Ground-state bootstrap of coupled anharmonic modes

On the whole of ℝ², with ħ = 1, H = 0.5p_x² + p_y² + V and
  V = −2x² + x⁴ + y⁴ − 2x²y + 0.5x²y² − 0.5y³.
Bound the ground energy E₀ on both sides.

Bounds, including derived ones, are rounded outwards (lower ones down, upper ones up). Widths and growth factors come from the printed numbers, and keep two significant digits.

The ground state is invariant under x → −x. The partial derivatives of V are
  V_x = 4x³ + xy² − 4xy − 4x
  V_y = x²y + 4y³ − 2x² − 1.5y²
Stationarity, ⟨[H, O]⟩ = 0, gives
  O = xp_x: ⟨p_x²⟩ = 4⟨x⁴⟩ + ⟨x²y²⟩ − 4⟨x²y⟩ − 4⟨x²⟩
  O = yp_y: ⟨p_y²⟩ = 0.5⟨x²y²⟩ + 2⟨y⁴⟩ − ⟨x²y⟩ − 0.75⟨y³⟩
  O = p_y: ⟨x²y⟩ + 4⟨y³⟩ − 2⟨x²⟩ − 1.5⟨y²⟩ = 0
So E₀ = ⟨ε⟩, with ε = 3x⁴ + 1.5x²y² + 3y⁴ − 5x²y − 1.25y³ − 4x².

Every state has ⟨O†O⟩ ≥ 0, and the ground state also has ⟨O†[H, O]⟩ ≥ 0, as O cannot lower its energy. For O = ∂_x + W, with a polynomial W, these are ⟨P⟩ ≥ 0 and ⟨N⟩ ≥ 0, where
  P = xV_x + W² − W_x, N = ½V_xx − 2WV_x + 0.5W_x² + W_y², and likewise in the other variables, with their own ⟨p²⟩ from above as the first term of P.

From below:
  O = ∂_x + 0.3x: P₁ = 4x⁴ + x²y² − 4x²y − 3.91x² − 0.3
  O = ∂_y − 0.3 + 0.9y − 0.4x² + 0.6y²: P₂ = 0.16x⁴ + 0.02x²y² + 2.36y⁴ − 1.72x²y + 0.33y³ + 0.24x² + 0.45y² − 1.74y − 0.81
  ε − 0.5P₁ − P₂ = 0.84x⁴ + 0.98x²y² + 0.64y⁴ − 1.28x²y − 1.58y³ − 2.285x² − 0.45y² + 1.74y + 0.96
This equals −0.8 + vᵀGv, where the positive pivots of G's Gaussian elimination show that it is a sum of squares:
  v = (y², x², y, 1), G = [0.64, 0.49, −0.79, −0.75; 0.49, 0.84, −0.64, −1.1425; −0.79, −0.64, 1.05, 0.87; −0.75, −1.1425, 0.87, 1.76], pivots ≈ 0.64, 0.46, 0.072, 0.051
Hence E₀ ≥ −0.8.

From above:
  O = ∂_x + 1.6x: N₃ = −12.8x⁴ − 3.2x²y² + 12.8x²y + 18.8x² + 0.5y² − 2y − 0.72
  O = ∂_y + 2.2y: N₄ = −4.4x²y² − 17.6y⁴ + 8.8x²y + 6.6y³ + 0.5x² + 6y² − 1.5y + 4.84
  −ε − 0.24N₃ − 0.22N₄ − 0.2V_y = 0.072x⁴ + 0.236x²y² + 0.872y⁴ − 0.208x²y − 1.002y³ − 0.222x² − 1.14y² + 0.81y − 0.892
This equals −1.58 + vᵀGv:
  v = (y², x², y, 1), G = [0.872, 0.118, −0.501, −0.74; 0.118, 0.072, −0.104, −0.111; −0.501, −0.104, 0.34, 0.405; −0.74, −0.111, 0.405, 0.688], pivots ≈ 0.87, 0.056, 0.029, 0.032
Hence E₀ ≤ 1.58.

Give weight 1 to x and y and weight 2 to each momentum. Both conditions, for all O up to a total weight, and stationarity, for products of two such O, form a semidefinite program in the moments. Its least and greatest ⟨H⟩ bound E₀, and its duals are checked exactly. The width between the bounds is relative to the zero-point energy, E₀ − min V ≈ 3.16.

constraints | free moments | lower | upper | width | seconds
⟨V⟩ with position moments only | 8 | −2.5916 | none | — | 0.02
weight 2, without ⟨O†[H, O]⟩ ≥ 0 | 7 | −0.66 | none | — | 0.03
weight 2 (8 operators) | 10 | −0.66 | 1.46 | 0.67 | 0.06
weight 3 (16 operators) | 20 | 0.486 | 0.91 | 0.13 | 0.08
weight 4 (30 operators) | 30 | 0.5665 | 0.69 | 0.039 | 0.2
weight 5 (50 operators) | 48 | 0.568504 | 0.5706 | 6.6×10⁻⁴ | 0.7
weight 6 (80 operators) | 65 | 0.56853916 | 0.5685449 | 1.8×10⁻⁶ | 3
weight 7 (120 operators) | 93 | 0.56853986 | 0.56853988 | 6.3×10⁻⁹ | 11

Trial states give E₀ ≤ 0.652 (Hartree product) and E₀ ≤ 0.56853988 (44 oscillator states a variable). The bootstrap's upper bound passes the first at weight 5.

With constraints left out at weight 5, each bound's distance from the opposite end of the best interval, [0.56853986, 0.56853988], grows by the factor in brackets:

restriction | lower | upper
momenta appear in no product | 0.44 (×3600) | 1.10 (×260)
no product of two momenta | 0.5667 (×51) | 0.68 (×54)
no O above weight 2 mixes variables | 0.5595 (×250) | 0.70 (×64)
⟨O†O⟩ only without momenta | 0.5654 (×88) | 0.603 (×17)
⟨O†O⟩ only to weight 4 | 0.56824 (×8.4) | 0.600 (×15)

The same constraints bound other means. The further columns are uncertified.

mean of | certified at weight 5 | a loose optimum at weight 2, without ⟨O†[H, O]⟩ ≥ 0 | Hartree product state
y | [0.45315, 0.45375] | 0.59 | 0.47
x² | [0.8634, 0.8655] | 1.455 | 0.83
y² | [0.54507, 0.54551] | 0.66 | 0.54
x²y² | [0.5506, 0.5522] | 0.96 | 0.45
x⁴ | [1.3990, 1.4035] | 2.118 | 1.28
p_x² | [0.7018, 0.7074] | 0.17 | 0.68

The loose optimum has ⟨x⁴⟩/⟨x²⟩² = 1.00, as if |x| took a single value, while the true ratio is in [1.867, 1.883]. O = x + 0.08xy − 0.13x³ − 0.02xy² has zero mean, ⟨O[H, O]⟩ ≤ 0.2881 and ⟨O²⟩ ≥ 0.596, so E₁ − E₀ ≤ 0.484 (diagonalization gives 0.458). The harmonic approximation min V + ½Σω, with min V ≈ −2.592 and ω ≈ 3.37, 4.53, gives 1.358, which is provably too high.